Deep tunnelling of CF₃ in trifluoromethyl thiocyanate

The CF₃ group of trifluoromethyl thiocyanate (SMILES N#CSC(F)(F)F) turns about its C–S bond. In cm⁻¹, on 2π-periodic functions,

H = −0.408 d²/dφ² + V, V = 800(1 − cos 3φ)/2.

V was fitted to MP2/def2-TZVP energies along a relaxed scan, and F = 0.408 comes from the reduced moment of inertia; the rounded numbers define H.

The ground state, of energy E₀, has period 2π/3. The lowest level whose state gains a phase exp(2πi/3) over that angle lies higher by δ. Bound δ without subtracting two energies. All claims are about this model, not about experiment.

Bounds on E₀, δ and the integrals M and R are rounded outwards (lower ones down, upper ones up), but the tabulated q± and ψ± to the nearest. Ratios, percentages and bounds on δ come from the printed numbers.

Put θ = 3φ, let ψ be the ground state, and write M = ∫ψ² dθ and R = ∫ψ⁻² dθ over one period. Write the other state as fψ, with f(θ + 2π) = exp(2πi/3)f(θ). Then δ = min 3.672∫ψ²|f′|²/∫ψ²|f|². Over any period f changes by √3|f|, so by Cauchy–Schwarz 3|f|² ≤ R∫ψ²|f′|², and δ ≥ 11.016/(MR). Since it is one cosine, V rises all the way from θ = 0 to π, and ψ falls. Now try f = 1 + (exp(2πi/3) − 1)t, with t(θ) = R⁻¹∫₀^θ ψ⁻². It has |f|² = 1 − 3t(1 − t), and ψ²t ≤ θ/R up to π, so ∫ψ²|f|² ≥ M − 3π²/R and δ ≤ 11.016/(MR − 3π²).

A rough E₀ is enough. With c = cos θ, exp(7.25c) has local energy 206.9905 − 373.378c + 193.0095c² ≥ 26.41, which is Barta's lower bound. The state cos^28(θ/2) has ⟨c⟩ = 28/29 and energy 3.672·28²/220 + 800/58 ≈ 13.086 + 13.793. So 26.41 ≤ E₀ ≤ 26.88.

Start at the barrier top with ψ = 1, ψ′ = 0, and follow ψ″ = qψ, q = (V − E₀)/3.672, into the well. By Sturm's comparison a larger q makes ψ larger. On 8 steps of 22.5°, use q₊ = (max V − 26.41)/3.672 or q₋ = (min V − 26.88)/3.672, with values of ψ± at each step's end:

θ | V | q₋ | q₊ | ψ₋ | ψ₊
180° to 157.5° | 800.0 to 769.6 | 202.3 | 210.7 | 133 | 149
157.5° to 135° | 769.6 to 682.8 | 178.6 | 202.4 | 26200 | 40300
135° to 112.5° | 682.8 to 553.1 | 143.3 | 178.8 | 3050000 | 7920000
112.5° to 90° | 553.1 to 400.0 | 101.6 | 143.4 | 1.75×10⁸ | 9.25×10⁸
90° to 67.5° | 400.0 to 246.9 | 59.93 | 101.7 | 4.20×10⁹ | 5.31×10¹⁰
67.5° to 45° | 246.9 to 117.2 | 24.59 | 60.05 | 3.75×10¹⁰ | 1.28×10¹²
45° to 22.5° | 117.2 to 30.4 | 0.9717 | 24.71 | 1.16×10¹¹ | 1.15×10¹³
22.5° to 0° | 30.4 to 0.0 | −7.320 | 1.100 | held | 3.58×10¹³

The first entries are cosh(14.22π/8) and cosh(14.51π/8). ψ₋ is held constant from the step on which it would turn down, since the true ψ keeps rising. Integrating exactly, M ≤ 2∫ψ₊² ≤ 4.91×10²⁶ and R ≤ 2∫ψ₋⁻² ≤ 0.1407, which already proves δ ≥ 1.59×10⁻²⁵ cm⁻¹. The table refines the steps, and its starred rows use 26.8682 ≤ E₀ ≤ 26.8684, from 21 plane waves and a Schur complement.

steps | M | R | δ | upper/lower | time
8 | [1.57×10²², 4.91×10²⁶] | [0.1377, 0.1407] | [1.59×10⁻²⁵, 5.10×10⁻²¹] | 32000 | 2 ms
20 | [4.47×10²³, 2.80×10²⁵] | [0.13779, 0.13830] | [2.84×10⁻²⁴, 1.79×10⁻²²] | 63 | 2 ms
100 | [2.36×10²⁴, 5.60×10²⁴] | [0.137820, 0.137904] | [1.42×10⁻²³, 3.39×10⁻²³] | 2.4 | 9 ms
500 | [3.27×10²⁴, 4.05×10²⁴] | [0.137831, 0.137882] | [1.97×10⁻²³, 2.45×10⁻²³] | 1.24 | 40 ms
2500 | [3.49×10²⁴, 3.79×10²⁴] | [0.137834, 0.137878] | [2.10×10⁻²³, 2.30×10⁻²³] | 1.095 | 200 ms
2500* | [3.50×10²⁴, 3.63×10²⁴] | [0.1378750, 0.1378767] | [2.201×10⁻²³, 2.283×10⁻²³] | 1.037 | 200 ms
20000* | [3.554×10²⁴, 3.569×10²⁴] | [0.13787575, 0.13787597] | [2.2386×10⁻²³, 2.2482×10⁻²³] | 1.0043 | 1.4 s

At 2500 steps the rough E₀ accounts for 60% of ln(upper/lower). In the end E₀ is known to 0.0002 cm⁻¹ and δ to 9.6×10⁻²⁶, or 0.43% of itself; subtraction would need both levels to 28 digits (uncertified, it gives 2.2434×10⁻²³). Half a tunnelling period of the CF₃ group in trifluoromethyl thiocyanate is about 7.5×10¹¹ s. Mathieu's deep-well formula 22.032·√(2/π)·s^(3/4)·exp(−4√s), with s = 800/3.672 ≈ 217.865, gives 2.28×10⁻²³, or 1.02 times the lower bound.

Gaps and ratios use the printed bounds unless stated. Intermediate decimals and uncertified values are each rounded from full precision. The final bounds are the row with 20000 steps, and the worked staircase is the first row.